A strict-correlation bound on the ground state of three electrons hopping on 5 sites of a triangular lattice

A finite lattice model has three spin-polarized electrons, at most one per site. Along two unit vectors at 60°, the sites are A (0,0), B (1,0), C (2,0), D (0,1), E (1,1):

  A B C
   D E

The Coulomb pair energy 36/r is rounded to w = 36, 21, 18 at squared distances r² = 1, 3, 4. A trap 11r² around B gives the rounded site energies v = A 11, B 0, C 11, D 11, E 11. With n_i counting the particles on site i, the Hamiltonian is Ĥ = T + Σ v_i n_i + W, where W is the total repulsion and T hops with amplitude −t = −10 along the bonds AB, AD, BC, BD, BE, CE, DE. E₀ is its lowest eigenvalue.

Bounds are rounded outwards (lower ones down, upper ones up). Gaps come from the printed numbers.

The pair energies are
   B  C  D  E
A 36 18 36 21
B    36 36 36
C       21 36
D          36

Upper bounds. Without hopping, a best configuration (list of occupied sites) is ACD, with repulsion 18 + 36 + 21 = 75 and site energy 33, so E₀ ≤ 108. A trial vector from diagonalizing 10 states gives E₀ ≤ 83.751, with ⟨n⟩ = A 0.89, B 0.24, C 0.89, D 0.49, E 0.49. Gaps are relative to the 24.249 that hopping gains.

Lower bounds. For any potential u, Ĥ = (T + Σ (v_i + u_i) n_i) + (W − Σ u_i n_i). The first part describes free fermions, and is at least the sum of its lowest filled levels, which are rounded down here. The second is classical, and is at least its minimum over the 10 configurations.
1. Take u = 0. The filled levels sum to −22.460 + 4.819 + 13.778 = −3.863. The classical minimum is 75, at ACD (tied with ACE). So E₀ ≥ 71.137 (gap 52%).
2. Take u = −v, which leaves bare hopping. The filled levels sum to −29.355 − 6.181 + 4.625 = −30.911. The classical minimum is 75 + 33 = 108, at ACD (tied with ACE). So E₀ ≥ 77.089 (gap 27%).
3. Take the mean field of the trial occupations, Σ_{j≠i} w_ij ⟨n_j⟩, rounded and shifted: u = (0, 46, 0, 24, 24). The filled levels sum to −1.973 + 8.276 + 29.094 = 35.397. The classical minimum is 108 − 94 = 14, at BDE. So E₀ ≥ 49.397 (gap 142%).
4. Maximize over u, which is Kohn–Sham theory with the strictly correlated functional, and round: u = (0, 18, 0, 10, 10). The filled levels sum to −12.232 + 6.857 + 21.000 = 15.625. The classical minimum is 93 − 28 = 65, at ABE (tied with ACD, ACE and BCD). So E₀ ≥ 80.625 (gap 13%).

Before u is rounded, mixtures of the free ground states and of the classical minima share one density, A 0.85, B 0.30, C 0.85, D 0.50, E 0.50 (uncertified). The determinant of the filled levels is itself a trial state, with energy at most 84.5. The gap of 3.126 has two sources: the trial vector lies 0.579 above step 4's sum of levels and 2.547 above its classical minimum. Eight of the vector's likeliest configurations are
configuration | repulsion W | Σu | W − Σu above its minimum | probability
ACD | 18 + 36 + 21 = 75 | 10 | 0 | 0.347
ACE | 18 + 21 + 36 = 75 | 10 | 0 | 0.347
ABC | 36 + 18 + 36 = 90 | 18 | 7 | 0.105
ABD | 36 + 36 + 36 = 108 | 28 | 15 | 0.039
BCE | 36 + 36 + 36 = 108 | 28 | 15 | 0.039
ADE | 36 + 21 + 36 = 93 | 20 | 8 | 0.035
CDE | 21 + 36 + 36 = 93 | 20 | 8 | 0.035
BDE | 36 + 36 + 36 = 108 | 38 | 5 | 0.019

Changing the hopping, with u optimized anew and each gap relative to that hopping's gain:
t | E₀ ≥, with u = 0 | E₀ ≥, best u | E₀ ≤ | gap
1 | 94.7 | 106.220 | 106.489 | 18%
2 | 92.4 | 103.71 | 104.47 | 22%
8 | 76.8 | 86.51 | 89.34 | 15%
10 | 71.1 | 80.625 | 83.751 | 13%
20 | 41.0 | 50.92 | 54.39 | 6.5%
80 | −143.9 | −133.28 | −129.64 | 1.5%